Ground-state bootstrap of a Kerr oscillator and one linear mode with one- and two-photon driving

Bosonic modes a and b have, with no cut-off on the number of quanta,
  H = a†²a² − a†a + 0.25(a†² + a²) + b†b + (b† + b) − 0.5(a†²b + b†a²).
Bound its lowest eigenvalue E₀ on both sides.

Bounds, including derived ones, are rounded outwards (lower ones down, upper ones up). Widths and growth factors come from the printed numbers, and keep two significant digits.

Means are taken in a ground state, averaged over a → −a and complex conjugation, so they are real. The equations of motion are
  [a, H] = 2a†a² − a†b + 0.5a† − a
  [b, H] = −0.5a² + b + 1
Stationarity, ⟨[O, H]⟩ = 0, gives
  O = b: −0.5⟨a²⟩ + ⟨b⟩ + 1 = 0
  O = a²: 4⟨a†a³⟩ − 2⟨a†ab⟩ + ⟨a†a⟩ − ⟨b⟩ + 0.5 = 0
  O = b²: −⟨a²b⟩ + 2⟨b²⟩ + 2⟨b⟩ = 0
  O = b†a²: 4⟨a†b†a³⟩ + 0.5⟨a†²a²⟩ − 2⟨a†b†ab⟩ − ⟨b†a²⟩ + ⟨a†ab⟩ − ⟨a²⟩ − ⟨b†b⟩ + 0.5⟨b⟩ = 0
No operator lowers the ground energy, so ⟨O†[H, O]⟩ ≥ 0:
  O = a: −2⟨a†²a²⟩ + ⟨b†a²⟩ − 0.5⟨a²⟩ + ⟨a†a⟩ ≥ 0
  O = a†: 2⟨a†²a²⟩ − ⟨b†a²⟩ + 0.5⟨a²⟩ + 3⟨a†a⟩ − 1 ≥ 0
  O = b: 0.5⟨b†a²⟩ − ⟨b†b⟩ − ⟨b⟩ ≥ 0
  O = b†: −0.5⟨b†a²⟩ + ⟨b†b⟩ + ⟨b⟩ + 1 ≥ 0
  O = a†a: 2⟨b†a²⟩ − ⟨a²⟩ ≥ 0
  O = a†b: 2⟨a†²b†a²b⟩ + 0.5⟨a†b†a³⟩ − ⟨b†²a²b⟩ + 0.5⟨b†a²b⟩ + 2⟨a†b†ab⟩ + 0.5⟨b†a²⟩ − ⟨a†ab⟩ − 2⟨b†b⟩ − ⟨b⟩ ≥ 0

For a short certificate, H equals −3.33 + v†Gv, where the positive pivots of G's Gaussian elimination show that it is a sum of squares:
  v = (a², b, a†a, b†, a†², 1), G = [0.54161, −0.4962, −0.1199, 0.02381, 0, 0.2253; −0.4962, 0.996925, 0.0183, 0, −0.02381, 0.9295; −0.1199, 0.0183, 0.4219, −0.0183, 0.1199, −0.78393; 0.02381, 0, −0.0183, 0.003075, −0.0038, 0.0705; 0, −0.02381, 0.1199, −0.0038, 0.03649, −0.2151; 0.2253, 0.9295, −0.78393, 0.0705, −0.2151, 3.253945], pivots ≈ 0.54, 0.54, 0.38, 9.2×10⁻⁴, 9.8×10⁻⁵, 0.0039
So E₀ ≥ −3.33.

By themselves, squares O†O with O above weight 2 add nothing, since their leading terms can't cancel. They count in the rows that impose both ⟨O†O⟩ ≥ 0 and ⟨O†[H, O]⟩ ≥ 0. The weights are 1 for a and 2 for b. The table has the least and greatest ⟨H⟩ that the constraints allow, for all O up to a weight, from exactly checked semidefinite duals. The width between them is relative to 0.146, the best upper bound's gain over the best coherent state, whose energy is about −3.083.

constraints | free moments | lower | upper | width | seconds
squares only | 11 | −3.325 | none | — | 0.02
both, weight 2 | 10 | −3.325 | −1.794 | 10 | 0.05
both, weight 3 | 25 | −3.303 | −2.784 | 3.6 | 0.3
both, weight 4 | 40 | −3.2289925 | −3.218 | 0.075 | 0.3
both, weight 5 | 70 | −3.228991321 | −3.22899043 | 6.1×10⁻⁶ | 2
both, weight 6 | 98 | −3.228991320 | −3.228991319 | 6.8×10⁻⁹ | 9

A trial state with 30 oscillator states a mode gives E₀ ≤ −3.228991319. With constraints left out at weight 5, and a looser tolerance that alone can cost up to 2×10⁻⁹, each bound's distance from the opposite end of the best interval, [−3.228991320, −3.228991319], grows by the factor in brackets:

restriction | lower | upper
O above weight 2 only annihilates | −3.22946 (×2.3×10⁵) | −3.149 (×90000)
O above weight 2 has at most one creation operator | −3.22899226 (×470) | −3.2255 (×3900)
no O above weight 2 mixes modes | −3.325 (×4.8×10⁷) | −1.794 (×1.6×10⁶)
⟨O†[H, O]⟩ ≥ 0 only to weight 4, stationarity kept | −3.228991321 (×1.0) | −3.22838 (×690)
⟨O†O⟩ only to weight 4 | −3.228991325 (×3.0) | −3.228963 (×32)

With ⟨H⟩ at most the trial state's energy, the constraints bound other means, beside uncertified values.

mean of | certified at weight 5 | an optimum with squares only
a†a | [1.70268, 1.70269] | 1.86
b†b | [3.11757, 3.11758] | 3.16
a†²a² | [2.35786, 2.35787] | 2.48
a†² + a² | [−3.06227, −3.06226] | −3.11
a†b†ab | [5.26548, 5.26549] | not fixed

The best coherent state, rounded to a = 1.3i and b = −1.8, gives E₀ ≤ −3.080. The ratio ⟨a†²a²⟩/⟨a†a⟩² is in [0.8132, 0.8134], so the number distribution is narrower than Poisson's. The covariance of a†a and b†b is negative, in [−0.04280, −0.04273].